Bose–Bose mixture on the cross-linked ladder at filling 1/4 + 1/4

Each site of the infinite cross-linked ladder (two legs, with both diagonals in every square) holds any number of bosons a and b, with n = n_a + n_b. A site has 2 leg bonds, 1 rung bond and 2 diagonal bonds.
H = −Σ_leg K_ij − Σ_rung K_ij − ¼ Σ_diagonal K_ij + Σ u_i, with K_ij = a_i†a_j + ¼b_i†b_j + h.c. and u = (3/2)n_a(n_a − 1) + (3/2)n_b(n_b − 1) + (3/2)n_a n_b.
Bound e, the lowest energy per site at mean density ⟨n_a⟩ = 1/4 and ⟨n_b⟩ = 1/4.

Bounds and percentage ranges are rounded outwards (lower ends down, upper ends up). Gaps and other percentages come from the printed numbers.

Anderson's bound writes H as a sum of overlapping cluster Hamiltonians h, each at least its lowest level. A chemical potential handles the density: replacing u by v = u + 2.81n_a + 0.19n_b shifts e by 0.75. Each h conserves N = Σ n, so small N can be diagonalized (levels at or near the minimum are rounded down, to certified floors). For the tail of large N, h is bounded by a sum of one-site floors, since K_ij ≤ κ_i + κ_j with κ = n_a + ¼n_b, and minimizing over the composition gives u ≥ (9/8)n² − (3/2)n. Of the coefficients of n_a and n_b, the lower is used for n.
A leg bond has h = −K₁₂ + (2/7)(v₁ + v₂). On |a, b⟩, |ab, 0⟩ (symmetrized) it is [6/7, −5/4; −5/4, 9/7]. For N = 0…3 the lowest levels, with their (N_a, N_b), are 0, −0.1972 (1, 0), −0.1969 (1, 1), 0.099 (1, 2). For whole n the floor is (9/28)n² − (219/350)n ≥ 0.6n − 204/175 on each end, so h ≥ 0.6N − 408/175, which is at least 0.0685 from N = 4 on.
A rung bond has the same h as a leg bond.
A diagonal bond has 1/4 times the h of a leg bond.
So e ≥ −0.75 − 0.1972 + 1/2 × (−0.1972) − 0.0493 ≥ −1.096.

Trial states bound e from above. The best Gutzwiller product of one-site states that was found has probabilities P(0), P(1), … ≈ 0.559, 0.385, 0.053, 0.003, <0.001, … with |⟨a⟩| = 0.49 and |⟨b⟩| = 0.47. From its unrounded amplitudes, on-site energy 0.125 and hopping −1.039 give e ≤ −0.914. Products of clusters of 2 sites, holding all the rung bonds, give −0.917. Matrix-product states of bond dimension 2, 4 and 8 give −0.933, −0.938 and −0.942.

In the table, a cluster's bonds first have equal weights within a class, each with its share of its ends. Then each u, n_a, n_b and bond gets its own weight. The chemical potential is optimized for every entry. Sectors up to the listed N (lower for a row's smaller clusters) are certified one by one, on symmetric states, which hold the lowest level by Perron–Frobenius. A 4-clique is four mutually bonded sites, and also counts as two triangles on one bond. Gaps from the reweighted bounds to −0.942 are relative to T = 1.04, the size of the hopping energy in the matrix-product state.
clusters | sites | N ≤ | states in the largest sector | e ≥ (equal) | e ≥ (reweighted) | gap | seconds
bonds | 2, 2, 2 | 18 | 50 | −1.094 | −1.094 | 15% | 3
pairs of adjacent bonds of one class + rung bonds | 3, 3, 2 | 7 | 78 | −1.045 | −1.029 | 8.4% | 0.7
triangles | 3 | 7 | 150 | −1.024 | −1.024 | 7.9% | 0.5
4-cliques | 4 | 8 | 313 | −1.018 | −1.018 | 7.3% | 0.4
two triangles on one bond | 4, 4, 4 | 8 | 653 | −1.018 | −1.016 | 7.1% | 4

Once averaged over the lattice's symmetries, a state has the same ⟨n⟩, ⟨u⟩ and ⟨K⟩ throughout each class, and reweighting exploits that. The optimum of the equally weighted two triangles on one bond has these uncertified averages:
part | averages | its best share of the class's u or K
α: 4 sites of degree 3 | ⟨n⟩ = 0.50, ⟨u⟩ = 0.063 | 0.20
2 rung bonds α–α | ⟨K⟩ = 0.62 | 0.20
2 diagonal bonds α–α | ⟨K⟩ = 0.61 | 0.51
2 leg bonds α–α | ⟨K⟩ = 0.62 | 0.13
β: 1 site of degree 3 | ⟨n⟩ = 0.50, ⟨u⟩ = 0.062 | 0.08
γ: 1 site of degree 3 | ⟨n⟩ = 0.50, ⟨u⟩ = 0.068 | 0.37
δ: 2 sites of degree 2 | ⟨n⟩ = 0.50, ⟨u⟩ = 0.060 | 0.18
1 rung bond β–γ | ⟨K⟩ = 0.62 | 0.63
2 diagonal bonds β–δ | ⟨K⟩ = 0.61 | 0.07
2 leg bonds γ–δ | ⟨K⟩ = 0.62 | 0.77
ε: 2 sites of degree 3 | ⟨n⟩ = 0.50, ⟨u⟩ = 0.063 | 0.12
ζ: 2 sites of degree 2 | ⟨n⟩ = 0.50, ⟨u⟩ = 0.056 | 0.05
1 rung bond ε–ε | ⟨K⟩ = 0.61 | 0.17
2 diagonal bonds ε–ζ | ⟨K⟩ = 0.61 | 0.42
2 leg bonds ε–ζ | ⟨K⟩ = 0.62 | 0.10
After reweighting, ⟨u⟩ = 0.064 on sites, ⟨K⟩ = 0.62 on rung bonds, ⟨K⟩ = 0.62 on diagonal bonds and ⟨K⟩ = 0.62 on leg bonds. Leaving the weights of n, of u or of the bonds unoptimized gives −1.017, −1.017 or −1.017. With all weights free, also making equivalent sites agree on every P(n) up to n = 4 adds nothing visible. Thus −1.016 ≤ e ≤ −0.942, and the Gutzwiller bound is too high by 2.6% to 9.9% of T.

With the hopping scaled by s, using reweighted two triangles on one bond:
s | e ≥ | Gutzwiller e ≤
1/4 | −0.224 | −0.177
1/2 | −0.482 | −0.407
3/4 | −0.747 | −0.657
5/4 | −1.287 | −1.175
3/2 | −1.558 | −1.440
2 | −2.103 | −1.973
As e is concave in s, the true hopping energy at s = 1 is at least (−2.103 + 0.942)/1 = −1.161 and at most (−0.942 + 0.224)/0.75 < −0.957.